Bounds on the charge gap of a C₁₁H₁₁ radical with one square in the Hubbard model

The molecule is C₁₁H₁₁, with the SMILES [CH2]C(C=C)=CC1=CC(C=C)=C1. Its 11 carbons, numbered in that order, have one π orbital each, and the 11 bonds are 1–2–3–4, 5–6–7–8–9–10, 2–5, 6–11 and 8–11. The Hamiltonian is H = −t Σ hᵢⱼ + U Σ nᵢ↑nᵢ↓, where hᵢⱼ = Σσ (c†ᵢσ cⱼσ + h.c.) hops along a bond. Here t = 1 and U = 8, so energies are in units of t.

E(N) is the lowest energy of this finite lattice model with N π electrons and any spin. We bound Δ = E(12) + E(10) − 2E(11), the model's ionization energy less its electron affinity.

Bounds are rounded outwards (lower ones down, upper ones up). Differences and percentages come from the printed numbers.

The Hückel levels are ±2.3138, ±1.8478, ±1.2343, ±0.7654, ±0.3501 and 0, so 11 free electrons leave an open shell, with one in the orbital at 0. Atom by atom, the frontier orbital is (0, 0, 0, 0, 0, 0, 0.71, 0, 0, 0, −0.71) at 0. The graph is bipartite, so particle–hole symmetry gives E(12) = E(10) + 8.

energy | N = 10 | N = 11 | N = 12 | second difference
free electrons | −13.0228 | −13.0228 | −13.0228 | 0.0000
least interaction energy | 0 | 0 | 8 | 8
best determinant found (upper bounds) | −3.756 | −2.680 | 4.244 | 5.848
Lanczos vector (upper bounds) | −5.072 | −3.523 | 2.928 | 4.902

The Lanczos vectors have spins 0, 1/2 and 0. To prove Δ > 0, lower bounds on E(10) and E(12) must add up to more than 2×(−3.523) = −7.046. For each N we minimize ⟨H⟩ over moments for which ⟨A†B⟩ is a positive semidefinite matrix and ⟨A†(Σnᵢ − N)⟩ = 0, averaging over the symmetry (7↔11), and verify the dual solution in interval arithmetic. For N = 11 every multiplet has a member with total Sᶻ = ½, so that is fixed too. Rung 0 draws A and B from 1, cᵢσ, nᵢ, nᵢ↑nᵢ↓, cᵢ↑cᵢ↓ and the spins Sᵢ, and each later rung adds a family, all together with adjoints, spin-rotated images and i ↔ j.

rung | added | most moments | seconds | E(10) ≥ | E(11) ≥ | E(12) ≥ | Δ ≥ | Δ ≤
0 | – | 387 | 0.7 | −13.023 | −13.023 | −5.023 | −11.000 | 23.902
1 | nᵢ↓cᵢ↑ on the 11 atoms | 524 | 0.9 | −6.876 | −4.500 | 1.124 | 1.294 | 6.856
2 | Sᶻᵢcⱼ↑ + S⁻ᵢcⱼ↓ on the 11 bonds | 985 | 3.3 | −5.969 | −3.906 | 2.031 | 3.108 | 5.668
3 | Sᶻᵢcₖ↑ + S⁻ᵢcₖ↓ on the 12 pairs i, k two bonds apart | 1782 | 13 | −5.679 | −3.657 | 2.321 | 3.688 | 5.170
4 | Sᶻᵢ(nⱼ↓ − ½)cⱼ↑ + S⁻ᵢ(nⱼ↑ − ½)cⱼ↓ on the 11 bonds | 2717 | 39 | −5.486 | −3.593 | 2.514 | 4.074 | 5.042
5 | S⁺ᵢcⱼ↓ on the 11 bonds | 3886 | 80 | −5.481 | −3.591 | 2.519 | 4.084 | 5.038
6 | c†ᵢσ cⱼσ′ and cᵢσ cⱼσ′ on the 11 bonds | 4433 | 116 | −5.430 | −3.590 | 2.570 | 4.186 | 5.036

Rung 1 is the first to prove Δ > 0. By the last, 11 electrons are favoured over both 10 and 12 for every chemical potential between −3.523 + 5.430 = 1.907 and 2.570 + 3.523 = 6.093. Rung 2 shows that the determinants' 5.848 is too high. The last brackets on the three energies are 0.358, 0.067 and 0.358 wide, which makes that on Δ 0.850 wide, or 17% of the trial states' |Δ|.

Rung 4 gives these bounds when it is told less about the sector.

rung 4 with | E(10) ≥ | E(11) ≥ | E(12) ≥ | Δ ≥ | Δ ≤
no condition on Sᶻ | −5.486 | −3.597 | 2.514 | 4.074 | 5.050
only ⟨Σnᵢ⟩ = N | −5.486 | −3.597 | 2.514 | 4.074 | 5.050

These are some of the last rung's uncertified moments, with the symmetry-averaged trial states' in brackets.

moment | N = 10 | N = 11 | N = 12
⟨n₁⟩ | 0.937 (0.915) | 1.000 (1.000) | 1.063 (1.085)
⟨n₂⟩ | 0.864 (0.819) | 1.000 (1.000) | 1.136 (1.181)
⟨n₃⟩ | 0.935 (0.943) | 1.000 (1.000) | 1.065 (1.057)
⟨n₄⟩ | 0.964 (0.971) | 1.000 (1.000) | 1.036 (1.029)
⟨n₅⟩ | 0.863 (0.785) | 1.000 (1.000) | 1.137 (1.215)
⟨n₆⟩ | 0.854 (0.804) | 1.000 (1.000) | 1.146 (1.196)
⟨n₇⟩ | 0.908 (0.936) | 1.000 (1.000) | 1.092 (1.063)
Σ⟨nᵢ↑nᵢ↓⟩ | 0.311 (0.316) | 0.393 (0.382) | 1.311 (1.316)

For other values of U rung 3 gives:

U | E(10) | E(11) | E(12) | Δ ≥ | trial Δ | Δ ≤
1 | [−10.938, −10.879] | [−10.664, −10.629] | [−9.938, −9.879] | 0.382 | 0.500 | 0.570
2 | [−9.462, −9.214] | [−8.793, −8.692] | [−7.462, −7.214] | 0.460 | 0.956 | 1.158
4 | [−7.541, −7.109] | [−6.207, −6.027] | [−3.541, −3.109] | 0.972 | 1.836 | 2.196
16 | [−4.365, −3.690] | [−1.917, −1.861] | [11.635, 12.310] | 10.992 | 12.342 | 12.454